A ladder of bounds on the lowest ¹A₁, ³A₁ and ³B₂ levels of BHe₂⁷⁺ (isosceles triangle with apex angle 90°, R = 0.8 bohr)

Two electrons move in the continuum around fixed nuclei: He(1) and He(2) are each a distance R from B, at an angle of 90°, where R = 0.8. In atomic units Ĥ = h₁ + h₂ + 1/r₁₂, with h = −∇²/2 − 2/r_He(1) − 5/r_B − 2/r_He(2). Energies omit the nuclear repulsion, 2·10/0.8 + 4/1.131 ≈ 28.54. The point group is C2v, with He(1) at (0, 0.57, −0.31), B at (0, 0, 0.25) and He(2) at (0, −0.57, −0.31). In each of the sectors ¹A₁ (totally symmetric), ³A₁ and ³B₂ (transforming like y), the levels are E₀ ≤ E₁ ≤ …, with each multiplet counted once. Enclose E₀.

Bounds are rounded outwards (lower ones and ρ down, upper ones up). Percentage gaps come from the printed numbers.

The simplest bound unites the centres. With the hydrogen-like g_A = −∇²/2 − 9/r_A, h = (2/9)g_He(1) + (5/9)g_B + (2/9)g_He(2), so dropping the repulsion and filling each g's shells gives at least −81 for singlets (1s²) and −50.625 for triplets (1s 2s). The states of h below −3 are counted by the eigenvalues above 1 of its Birman–Schwinger kernel. Expanding that in 1518 Sturmians, with a bound on the rest, shows that eigenvalue number 15 is at most 0.95, so there are only 14: 7×a₁ + 3×b₂ + 3×b₁ + a₂. Gaussian orbitals |i⟩ approximate those, and 3×b₂ + 5×a₁ + a₂ + 2×b₁ more, marked °, allow for correlation. Bounds on their residuals prove h ≥ Σ eᵢ|i⟩⟨i| − 3(1 − P), where P projects on all 25. These are the main ones used below, with their radius about the centre of charge, their mean inverse distance from each kind of centre (which shows where they sit) and their e:

orbital | √⟨r²⟩ | ⟨1/r_He(1)⟩ | ⟨1/r_B⟩ | e
1a₁ | 0.413 | 1.29 | 4.95 | −17.578
2a₁ | 0.755 | 1.76 | 1.69 | −9.165
1b₂ | 0.800 | 1.75 | 1.43 | −8.685
3a₁ | 1.1 | 0.87 | 1.47 | −6.274
2b₂ | 1.2 | 1.10 | 1.13 | −4.887
4a₁ | 1.3 | 1.03 | 0.90 | −4.609
5a₁ | 1.4 | 0.90 | 0.99 | −4.285
3b₂ | 1.7 | 0.78 | 0.76 | −3.938
4b₂° | 1.2 | 1.31 | 1.64 | −2.200

¹A₁ has 12·13/2 (a₁⊗a₁) + 6·7/2 (b₂⊗b₂) + 5·6/2 (b₁⊗b₁) + 2·3/2 (a₂⊗a₂) = 117 configurations. ³A₁ has 12·11/2 (a₁⊗a₁) + 6·5/2 (b₂⊗b₂) + 5·4/2 (b₁⊗b₁) + 2·1/2 (a₂⊗a₂) = 92 configurations. ³B₂ has 12·6 (a₁⊗b₂) + 5·2 (b₁⊗a₂) = 82 configurations. Without repulsion a configuration has its bare energy, the sum of its e. A state with an electron outside P is only known to lie above −17.578 − 3 = −20.578, a ceiling on every bound from these orbitals. Bazley's projection restores part of the repulsion: by Cauchy–Schwarz, 1/r₁₂ is at least the operator that is (Q r₁₂ Q)⁻¹ on a set Q of configurations and 0 elsewhere, so that replacement lowers every level.

Alone in Q, a configuration is lifted by 1/⟨r₁₂⟩, which is less than its true ⟨1/r₁₂⟩, while the others stay at their bare energies. The lowest few are:

sector | configuration | bare | ⟨r₁₂⟩ | bare + 1/⟨r₁₂⟩ | ⟨1/r₁₂⟩
¹A₁ | (1a₁)² | −17.578 − 17.578 = −35.156 | 0.4429 | −32.90 | 3.09
¹A₁ | 1a₁ 2a₁ | −17.578 − 9.165 = −26.743 | 0.8235 | −25.53 | 1.67
¹A₁ | 1a₁ 3a₁ | −17.578 − 6.274 = −23.852 | 0.9823 | −22.83 | 1.42
¹A₁ | 1a₁ 4a₁ | −17.578 − 4.609 = −22.187 | 1.333 | −21.44 | 0.912
³A₁ | 1a₁ 2a₁ | −17.578 − 9.165 = −26.743 | 0.8986 | −25.63 | 1.28
³A₁ | 1a₁ 3a₁ | −17.578 − 6.274 = −23.852 | 1.019 | −22.87 | 1.16
³A₁ | 1a₁ 4a₁ | −17.578 − 4.609 = −22.187 | 1.338 | −21.44 | 0.880
³A₁ | 1a₁ 5a₁ | −17.578 − 4.285 = −21.863 | 1.385 | −21.14 | 0.887
³B₂ | 1a₁ 1b₂ | −17.578 − 8.685 = −26.263 | 0.8979 | −25.15 | 1.29
³B₂ | 1a₁ 2b₂ | −17.578 − 4.887 = −22.465 | 1.135 | −21.58 | 1.06
³B₂ | 1a₁ 3b₂ | −17.578 − 3.938 = −21.516 | 1.696 | −20.93 | 0.721
³B₂ | 1a₁ 4b₂° | −17.578 − 2.200 = −19.778 | 1.060 | −18.83 | 1.34

With Q made of all configurations of the lowest orbitals (11 s in all), each sector's first two levels are bounded as follows:

orbitals | size of Q in ¹A₁ | E₀ ≥ | E₁ ≥ | size of Q in ³A₁ | E₀ ≥ | E₁ ≥ | size of Q in ³B₂ | E₀ ≥ | E₁ ≥
1 | 1 | −32.899 | −26.743 | 0 | −26.743 | −23.852 | 0 | −26.263 | −22.465
2 | 3 | −32.828 | −25.472 | 1 | −25.631 | −23.852 | 0 | −26.263 | −22.465
3 | 4 | −32.823 | −25.461 | 1 | −25.631 | −23.852 | 2 | −25.146 | −22.465
4 | 5 | −32.818 | −25.459 | 1 | −25.631 | −23.852 | 2 | −25.146 | −22.465
6 | 10 | −32.771 | −25.452 | 4 | −25.617 | −22.861 | 6 | −25.124 | −21.573
9 | 20 | −32.760 | −25.411 | 11 | −25.594 | −22.860 | 11 | −25.122 | −21.571
14 | 41 | −32.737 | −25.392 | 27 | −25.581 | −22.820 | 24 | −25.094 | −21.569
19 | 68 | −32.695 | −25.333 | 49 | −25.556 | −22.815 | 44 | −25.081 | −21.503
25 | 117 | −32.484 | −25.233 | 92 | −25.510 | −22.748 | 82 | −25.024 | −21.492

For a normalized ψ of K symmetrized correlated Gaussians, λ = ⟨Ĥ⟩ is an upper bound and r = (Ĥ − λ)ψ is the residual. If λ < ρ ≤ E₁, then (Ĥ − E₀)(Ĥ − ρ) ≥ 0, which gives Temple's E₀ ≥ λ − ‖r‖²/(ρ − λ). Even with half its kinetic energy, h is certified to stay above −32. So with T the electrons' kinetic energy and any s > 0, Ĥ + c ≥ (T + s)/2 for c = 64 + s/2. Dividing the product by Ĥ + c discounts the residual's short wavelengths, and gives the weighted bound E₀ ≥ λ − μ(ρ + c)/(ρ − λ) for a certified μ ≥ 2⟨r|(T + s)⁻¹|r⟩. Both norms are rounded up far enough to cover the rounding of λ.

¹A₁ has ρ = −25.233, s = 20 and c = 74:

K | λ | ‖r‖² | μ | Temple's bound | weighted bound | seconds
2 | −31.647 | 296 | 1.14 | −77.8 | −40.315 | 0.1
4 | −32.046 | 205 | 0.333 | −62.2 | −34.430 | 0.2
8 | −32.186 | 105 | 0.0791 | −47.3 | −32.741 | 0.5
16 | −32.2169 | 56.4 | 0.0125 | −40.30 | −32.3042 | 1.3
32 | −32.22164 | 22.1 | 0.00130 | −35.39 | −32.23072 | 2.5
64 | −32.222142 | 7.43 | 0.000104 | −33.29 | −32.222868 | 6.3
128 | −32.2221795 | 3.46 | 9.32×10⁻⁶ | −32.718 | −32.2222446 | 22

In the last row ρ − λ = 6.9891795, so the weighted bound subtracts 9.32×10⁻⁶·48.767/6.9891795 ≤ 0.0000651.

³A₁ has ρ = −22.748, s = 20 and c = 74:

K | λ | ‖r‖² | μ | Temple's bound | weighted bound | seconds
4 | −25.182 | 145 | 0.339 | −84.8 | −32.321 | 0.2
8 | −25.400 | 103 | 0.153 | −64.3 | −28.357 | 0.4
16 | −25.468 | 58.8 | 0.0347 | −47.1 | −26.122 | 1
32 | −25.483 | 25.3 | 0.00551 | −34.74 | −25.587 | 2.2
64 | −25.4861 | 8.77 | 0.000563 | −28.69 | −25.4967 | 5.8
128 | −25.48639 | 3.70 | 6.85×10⁻⁵ | −26.84 | −25.48768 | 18
256 | −25.486416 | 2.10 | 1.01×10⁻⁵ | −26.254 | −25.486606 | 79

In the last row ρ − λ = 2.738416, so the weighted bound subtracts 1.01×10⁻⁵·51.252/2.738416 ≤ 0.000190.

³B₂ has ρ = −21.492, s = 20 and c = 74:

K | λ | ‖r‖² | μ | Temple's bound | weighted bound | seconds
4 | −24.758 | 130 | 0.335 | −64.6 | −30.144 | 0.3
8 | −24.942 | 81.1 | 0.110 | −48.5 | −26.617 | 0.6
16 | −24.988 | 42.9 | 0.0236 | −37.3 | −25.343 | 1.3
32 | −24.9993 | 19.1 | 0.00344 | −30.45 | −25.0509 | 2.6
64 | −25.00072 | 8.60 | 0.000402 | −27.46 | −25.00674 | 6.2
128 | −25.000869 | 3.05 | 4.81×10⁻⁵ | −25.871 | −25.001589 | 18
256 | −25.000885 | 1.73 | 9.06×10⁻⁶ | −25.494 | −25.001021 | 68

In the last row ρ − λ = 3.508885, so the weighted bound subtracts 9.06×10⁻⁶·52.508/3.508885 ≤ 0.000136.

Here are the lower bounds together. In brackets is each one's gap to the best upper bound, relative to the ionization energy (the ion's ground energy, from a separate trial function, less this level's upper bound: −17.576 + 32.222 = 14.646 for ¹A₁, −17.576 + 25.486 = 7.910 for ³A₁, −17.576 + 25.000 = 7.424 for ³B₂).

method | ¹A₁ | ³A₁ | ³B₂
united centres | −81 (333%) | −50.625 (318%) | −50.625 (345%)
bare | −35.156 (20%) | −26.743 (16%) | −26.263 (17%)
Bazley, one configuration | −32.899 (4.6%) | −25.631 (1.8%) | −25.150 (2.0%)
Bazley, 25 orbitals | −32.484 (1.8%) | −25.510 (0.30%) | −25.024 (0.31%)
Temple | −32.718 (3.4%) | −26.254 (9.7%) | −25.494 (6.6%)
weighted | −32.2222446 (0.00044%) | −25.486606 (0.0024%) | −25.001021 (0.0018%)
E₀ ∈ | [−32.2222446, −32.2221795] | [−25.486606, −25.486416] | [−25.001021, −25.000885]

³A₁ − ¹A₁ is in [6.7355735, 6.7358286], and the first row whose bound on ³A₁ proves that order is "bare". ³B₂ − ¹A₁ is in [7.2211585, 7.2213596], and the first row whose bound on ³B₂ proves that order is "bare". Adding at least 28.535 for the centres puts ¹A₁ above −3.688, at least 18.284 above separated ground-state B³⁺ + He²⁺ + He²⁺ (at most −(5 − 5/16)² ≤ −21.972, by a screened 1s² trial function). Adding at least 28.535 for the centres puts ³A₁ above 3.048, at least 17.548 above separated ground-state B⁴⁺ + He⁺ + He²⁺ (−25/2 − 2 = −14.5). The lowest triplet is ³A₁, as the same methods give ³B₂ ≥ −25.001021, ³B₁ ≥ −23.432 and ³A₂ ≥ −21.001. The last trial functions have these means, which are not bounds (Σ runs over the electrons, and equivalent centres are averaged):

state | kinetic energy | r₁₂ | 1/r₁₂ | Σ1/r_He(1) | Σ1/r_B
¹A₁ | 21.693 | 0.490 | 2.771 | 2.616 | 9.244
³A₁ | 18.031 | 0.939 | 1.222 | 3.022 | 6.531
³B₂ | 17.165 | 0.940 | 1.226 | 3.034 | 6.251